The ground-state spin of Cr₈Fe₈ as a trivalent cage of 4 triangles and 6 hexagons

Sites 1, 4, 5, 7, 9, 10, 13, 14 are Cr³⁺ (s = 3/2); sites 2, 3, 6, 8, 11, 12, 15, 16 are Fe³⁺ (s = 5/2). H = Σ J Sᵢ·Sⱼ over 24 bonds (model values, cm⁻¹):
J = 40 on 2–3, 6–8, 11–12, 15–16
J = 20 on 1–2, 1–3, 2–10, 3–4, 4–12, 5–6, 5–16, 6–7, 7–8, 8–9, 9–15, 10–11, 11–13, 12–13, 14–15, 14–16
J = 6 on 1–7, 4–5, 9–10, 13–14
Without diagonalizing, which total spin from 0 to 32 has the least energy E(S)? M is the total Sᶻ.

Bounds are rounded outwards (lower ones down, upper ones up). Differences and the percentage come from the printed bounds.

Lieb–Mattis fails on the loop 1–2–3–1, with its 3 antiferromagnetic bonds. A best collinear state turns 3, 5, 7, 8, 10, 12, 13, 15 down and frustrates 1–2, 7–8, 12–13, 14–16, for an energy −2254 + 2×300 = −1654 and |M| = 0. A matrix-product state certifies E(0) ≤ −2048.3. Any sector with a lower bound above that is out.

Split H − 48M into solvable pieces and their symmetry images, whose minima add up to a lower bound. S(A) sums the spins on the sites A, and a ⊗ b → c gives the sizes of two spins and of their sum. M′ is a piece's own M:
  6 S₁·S₇ − 18M′ is least at 3/2 ⊗ 3/2 → 2: 6×(−0.75) − 18×2 = −40.5; likewise S₁₃·S₁₄
  6 S₂·S₁₀ − 12M′ is least at 5/2 ⊗ 3/2 → 1: 6×(−5.25) − 12×1 = −43.5; likewise S₃·S₄, S₄·S₁₂, S₅·S₆, S₅·S₁₆, S₈·S₉, S₉·S₁₅ and S₁₀·S₁₁
  6 S₄·S₅ − 18M′ is least at 3/2 ⊗ 3/2 → 2: 6×(−0.75) − 18×2 = −40.5; likewise S₉·S₁₀
  10 S₂·S(3,10) − 3M′ is least at 5/2 ⊗ 4 → 3/2: 10×(−12.5) − 3×(3/2) = −129.5 [8 images]
  4 S₄·S(3,12) is least at 3/2 ⊗ 5 → 7/2: 4×(−9) = −36; likewise S₅·S(6,16), S₉·S(8,15) and S₁₀·S(2,11)
  10 S(1,2,3)² − 30M′ is least at spin 1/2: 10×0.75 − 30×(1/2) = −7.5; likewise S(6,7,8)², S(11,12,13)² and S(14,15,16)²
Bonds in several pieces get their full J: 20 + 2×10 = 40 on 2–3; 10 + 6 + 4 = 20 on 2–10 (and bonds equivalent by symmetry). The pieces' fields total 30 + 18 = 48 on 1, 7, 13, 14; 30 + 12 + 2×3 = 48 on 2, 3, 6, 8, 11, 12, 15, 16; 18 + 2×12 + 2×3 = 48 on 4, 5, 9, 10. Subtract the squares' s(s+1) terms, 850. The sum is −2×40.5 − 8×43.5 − 2×40.5 − 8×129.5 − 4×36 − 4×7.5 − 850 = −2570, so at M = S, E(S) ≥ −2570 + 48S. That reaches −2048.3 at S ≈ 10.87, and excludes S ≥ 11.

A moment bound minimizes ⟨H⟩ requiring only ⟨O†O⟩ ≥ 0 for spin polynomials O of a given degree (at degree 3, scalars and vectors on connected sites), and that S² acts as S(S+1) in the moments used. Optimality adds two facts about a sector's lowest state: ⟨[H, Sᵢ·Sⱼ×Sₖ]⟩ = 0, and ⟨[O, [H, O]]⟩ ≥ 0 for O = Σ c Sᵢ·Sⱼ. Certified bounds on E(S) (costs are for S = 0), with a dash where one wasn't run:
S | multiplets | degree 1 (23 moments, <0.1 s) ≥ | degree 2 (1021, 3 s) ≥ | + optimality (1021, 4 s) ≥ | + degree 3 (2921, 18 s) ≥ | trial ≤
0 | 1.1×10⁸ | −2481.6 | −2075.2 | −2070.2 | −2056.7 | −2048.3
1 | 3.1×10⁸ | −2477.4 | −2071.8 | −2066.9 | −2053.7 | −2042.7
2 | 4.9×10⁸ | −2469.2 | −2064.3 | −2059.4 | −2046.3 | –
3 | 6.3×10⁸ | −2456.8 | −2052.5 | −2047.6 | – | –
4 | 7.3×10⁸ | −2440.2 | −2036.2 | – | – | –
5 | 7.7×10⁸ | −2419.5 | −2015.4 | – | – | –
6 | 7.7×10⁸ | −2394.7 | −1989.5 | – | – | –
7 | 7.3×10⁸ | −2365.6 | −1956.1 | – | – | –
8 | 6.6×10⁸ | −2332.3 | −1912.7 | – | – | –
9 | 5.7×10⁸ | −2293.8 | −1859.0 | – | – | –
10 | 4.7×10⁸ | −2245.9 | −1795.0 | – | – | –
The spins not listed are already excluded.

Degree 1 removes none; degree 2 removes S = 4 to 10; optimality removes S = 3; degree 3 removes S = 2. E(0) is enclosed to 8.4 cm⁻¹ (0.41% of 2048.3). The bounds don't decide between S = 0 and 1. The trial energy for S = 1 is 5.6 cm⁻¹ above that for 0, and E(1) is enclosed to 11.

Uncertified, symmetrized ⟨Sᵢ·Sⱼ⟩ at S = 0 in the last relaxation (trial state in brackets), for one bond of each symmetry class: −0.74 (−0.69) on 1–2, −3.19 (−3.17) on 1–7, −7.61 (−7.62) on 2–3, −4.15 (−4.13) on 2–10, −1.59 (−1.68) on 4–5.